Barta bounds for the 2pπ level of CH⁶⁺ at R = 1.5

An electron in ℝ³ has H = −½Δ − 6/r_A − 1/r_B in atomic units, with A and B fixed 1.5 apart. With ξ = (r_A+r_B)/1.5 and η = (r_B−r_A)/1.5, 2pπ is ρe^(iφ)f(ξ)g(η), in cylindrical ρ and φ, where f has no node and g has no node. We enclose its energy E without any integral.

Bounds are rounded outwards (lower ones down, upper ones up). Gaps come from the printed bounds.

The atomic ψ = ρe^(iφ)exp(−3r_A) has Hψ/ψ = −9/2 − 1/r_B, which has no floor. With both cusps, ρe^(iφ)exp(−3r_A − (1/2)r_B) has Hψ/ψ = −37/8 − (3/2)cos θ, where AB subtends θ at the electron, so −49/8 ≤ E ≤ −25/8.

For E = −(8/9)p², 2r_Ar_B(H−E) acts on fg as the sum of
X = −(ξ²−1)∂² − 4ξ∂ + p²(ξ²−1) − 10.5ξ and Y = −(1−η²)∂² + 4η∂ + p²(1−η²) − 7.5η.
X's lowest eigenvalue α and Y's lowest β grow with p and cancel at 2pπ, so α + β ≥ 0 at some p proves E ≥ −(8/9)p². By Barta's inequality they lie within the ranges of Xf/f and Yg/g for positive trial functions.

From below, take p = 2.42, t = (ξ−1)/(ξ+1) in [0,1), and f = (ξ+1)^(0.17) e^(−2.42ξ)h(t). Then Xf/f has the term (4.84×2.17 − 10.5)ξ ≥ 0.0028, and the rest is −1.1628 − 0.1989t − [t(1−t)²h″ + (2 − 11.34t − 0.34t²)h′]/h. Put h = exp(∫v dt) with v = 0.02. That makes the rest
−1.2028 + 0.0275t + 0.0076t² − 0.0004t³,
which runs from −1.2028 at t = 0 to −1.1681 at 1. Adding the ξ term's 0.0028, α ≥ −1.200.
Put g = exp(∫v dη) with v = 1.91 + 0.34η. Then Yg/g = 5.8564 − 7.5η − 5.8564η² − (1−η²)(3.9881 + 1.2988η + 0.1156η²) + 4η(1.91 + 0.34η)
= 1.8683 − 1.1588η − 0.6239η² + 1.2988η³ + 0.1156η⁴,
whose turning and end values are 1.2200 at η = −1, 2.1524 at −0.42, 1.2245 at 0.69 and 1.5000 at 1. So β ≥ 1.220, α + β ≥ 0.02, and E ≥ −(8/9)(2.42)² ≥ −5.206. Here and below, coefficients are shown rounded, but each step and value uses the exact ones.

From above, take p = 2.395, and f = (ξ+1)^(0.19) e^(−2.395ξ)h(t). Then Xf/f has the term (4.79×2.19 − 10.5)ξ ≤ −0.0099, and the rest is −1.2901 − 0.2261t − [t(1−t)²h″ + (2 − 11.2t − 0.38t²)h′]/h. Put h = exp(∫v dt) with v = 0.02. That makes the rest
−1.3301 − 0.0025t + 0.0084t² − 0.0004t³,
whose turning and end values are −1.3301 at t = 0, −1.3303 at 0.15 and −1.3246 at 1. Adding the ξ term's −0.0099, α ≤ −1.334.
Put g = exp(∫v dη) with v = 2.1 + 0.1η. Then Yg/g = 5.7360 − 7.5η − 5.7360η² − (1−η²)(4.51 + 0.42η + 0.01η²) + 4η(2.1 + 0.1η)
= 1.2260 + 0.48η − 0.8360η² + 0.42η³ + 0.01η⁴,
whose turning and end values are −0.5000 at η = −1, 1.3116 at 0.43, 1.2931 at 0.86 and 1.3000 at 1. So β ≤ 1.312, α + β ≤ −0.022, and E ≤ −(8/9)(2.395)² ≤ −5.098.

At p = 2.42, α's floor −1.200 becomes −1.36 without the coefficient 0.02. At p = 2.42, β's floor 1.220 becomes −6.14 without the coefficient 1.91 and −0.14 without the coefficient 0.34. Without (ξ+1)^(0.17), Xf/f would fall like −0.82ξ and give no bound.

Tuning p and the polynomials in the two exponents, of the listed degrees in t and η, gives these bounds on E. It starts from a fit to the finite-difference results below. The slack is how far the floors lie under α and β at the true p.
degrees | lower | upper | gap/(−E) | slack under α, β | time
0, 0 | −15.3 | −1.9 | 261% | 0.2, 9 | 3 ms
0, 1 | −6.13 | −5.07 | 21% | 0.2, 1 | 20 ms
1, 2 | −5.190 | −5.115 | 1.5% | 7×10⁻⁵, 0.1 | 60 ms
1, 3 | −5.137 | −5.123 | 0.27% | 7×10⁻⁵, 0.02 | 50 ms
2, 4 | −5.1265 | −5.1247 | 0.035% | <10⁻⁶, 0.003 | 70 ms
3, 6 | −5.125211 | −5.125192 | 0.00037% | <10⁻⁶, 2×10⁻⁵ | 90 ms
4, 8 | −5.1252037 | −5.1252002 | 6.8×10⁻⁵% | <10⁻⁶, 3×10⁻⁶ | 0.1 s

Finite differences, uncertified, give E ≈ −5.12520 and α = −β ≈ −1.307. At degree 2, the best Yg/g touches its floor at −1.00 (weight 0.08) and 0.67 (weight 0.92), the weights being the Lagrange multipliers of the search for the highest floor. As a distribution these have ⟨η⟩ = 0.54 and ⟨η²⟩ = 0.49, against the true 0.60 and 0.44.